Completing the square for Be₂HeH₂¹¹⁺ as a piece of the triangular lattice

Nuclei 1–5, of charges 4, 1, 2, 1, 4, are fixed in the xy plane at (0,2), (1,1), (2,0), (3,1) and (4,2), with x in units of 0.25 and y in units of 0.25√3. An electron in ℝ³, at distances r₁, …, r₅ from them, has H = −½Δ − 4/r₁ − 1/r₂ − 2/r₃ − 1/r₄ − 4/r₅ in atomic units. We bound its ground energy E from below by an inequality that holds point by point.

Bounds are rounded outwards (lower ones down, upper ones up), and the proved floor on W also leaves a small margin. Gaps, and the percentages of them closed, come from the printed numbers.

For any real vector field F, ‖∇ψ + Fψ‖² ≥ 0 shows that E is at least the infimum of W = V + ½div F − ½|F|², V being H's potential. With unit vectors uᵢ pointing away from the nuclei, div uᵢ = 2/rᵢ. So F = 4u₁ + u₂ + 2u₃ + u₄ + 4u₅ cancels V exactly, but reaches |F| = 12 far away and proves only E ≥ −72.

The point group C₂v makes the sites within {1,5} and {2,4} equivalent. The distances are
site | to 1 | to 2 | to 3 | to 4 | to 5
1 | 0 | 0.5 | 1 | 0.866 | 1
2 | 0.5 | 0 | 0.5 | 0.5 | 0.866
3 | 1 | 0.5 | 0 | 0.5 | 1

Keep those cusps but let F = Σ fᵢuᵢ weaken with tᵢ = rᵢ/(rᵢ + 0.6). Then V + ½div F = Σ [(fᵢ − Zᵢ)/rᵢ + ½uᵢ·∇fᵢ], Zᵢ being the charges. Tuning the coefficients, and then searching among round ones nearby, gives
f₁ = 4 − 4t₁ − 7.5t₁² + 3t₁t₂ − t₁t₃ + 2.5t₁t₄ + 5.5t₁t₅,
f₂ = 1 − 5.5t₂ − 4.5t₂² + 4t₂t₁ + 5t₂t₃ + 0.5t₂t₄ + 0.5t₂t₅,
f₃ = 2 + t₃ − 4t₃² − 1.5t₃(t₁+t₅) + 1.5t₃(t₂+t₄),
and the others by symmetry. Far away every t is 1, so Σ fᵢ = 2×2.5 + 2×1 + (−1) = 6 and W = −18. At some nearer points, in floating point, with W from the two rounded columns before it:
point | all tᵢ | all fᵢ | V + ½div F | ½F² | W
centroid | 0.50 0.31 0.46 0.31 0.50 | 2.09 0.35 1.33 0.35 2.09 | −19.025 | 0.344 | −19.369
midway 1–2 | 0.29 0.29 0.56 0.52 0.60 | 3.63 0.32 1.26 −0.25 0.92 | −15.528 | 2.225 | −17.753
midway 2–3 | 0.56 0.29 0.29 0.42 0.60 | 2.21 0.23 1.75 −0.29 1.75 | −16.517 | 1.642 | −18.159
midway 2–4 | 0.52 0.29 0.42 0.29 0.52 | 1.98 0.35 1.43 0.35 1.98 | −18.859 | 0.681 | −19.540
midway 1–4 | 0.42 0.29 0.52 0.42 0.52 | 2.80 0.40 1.24 0.03 1.82 | −18.330 | 0.295 | −18.625
At a nucleus W stays finite, but can depend on the direction of approach: −15.81 ± 3.42 at 1, −18.49 ± 1.00 at 2 and −17.45 ± 1.89 at 3. The lowest value that a search finds is −19.70, at the distances 0.27, 0.60, 1.1, 0.91, 1.0 from the nuclei. Points prove nothing between them, so interval arithmetic covers space, up to symmetry, with about 40000 boxes, and proves W ≥ −19.8 in all of them and beyond. Hence E ≥ −19.8.

W is concave in the coefficients, so tuning them is a convex problem. The proved floors below come from unrounded coefficients, tuned with a penalty on their size and a margin far away to spare boxes; the last column is the optimum without those, on sample points and uncertified. If ten million boxes give no proof, the penalty is raised, and the table counts only the last try. Gaps are measured from the top of −18.612 ≤ E ≤ −18.559, which 14 Sturmian shells give in 2.9 s.
terms in fᵢ | coefficients | E ≥ | gap/(−E) | boxes | time | optimum
tᵢ | 3 | −29.3 | 58% | 6000 | 0.1 s | −29.1
up to tᵢ² | 6 | −21.9 | 18% | 200000 | 0.7 s | −21.8
up to tᵢ⁴ | 12 | −21.2 | 14% | 400000 | 0.9 s | −21.1
up to tᵢ², tᵢtⱼ | 16 | −19.2 | 3.5% | 5000000 | 15 s | −19.18
up to tᵢ³, tᵢtⱼ | 19 | −19.07 | 2.8% | 2000000 | 6.2 s | −19.05
up to tᵢ⁴, tᵢtⱼ, tᵢ²tⱼ, tᵢtⱼ² | 42 | −18.8 | 1.3% | 4000000 | 15 s | −18.72

From the optimum −21.8, two more powers of tᵢ close 22% of the gap, and the products tᵢtⱼ instead close 81%. Leaving out one product and its symmetric partners lowers the optimum −19.18 to −19.56 for t₁t₂ (0.5 apart), −19.52 for t₁t₃ (1 apart), −19.43 for t₂t₃ (0.5 apart) and −19.36 for t₁t₄ (0.866 apart), but widens the fourth row's optimal gap by under a fifth for t₁t₅ (1 apart) or t₂t₄ (0.5 apart).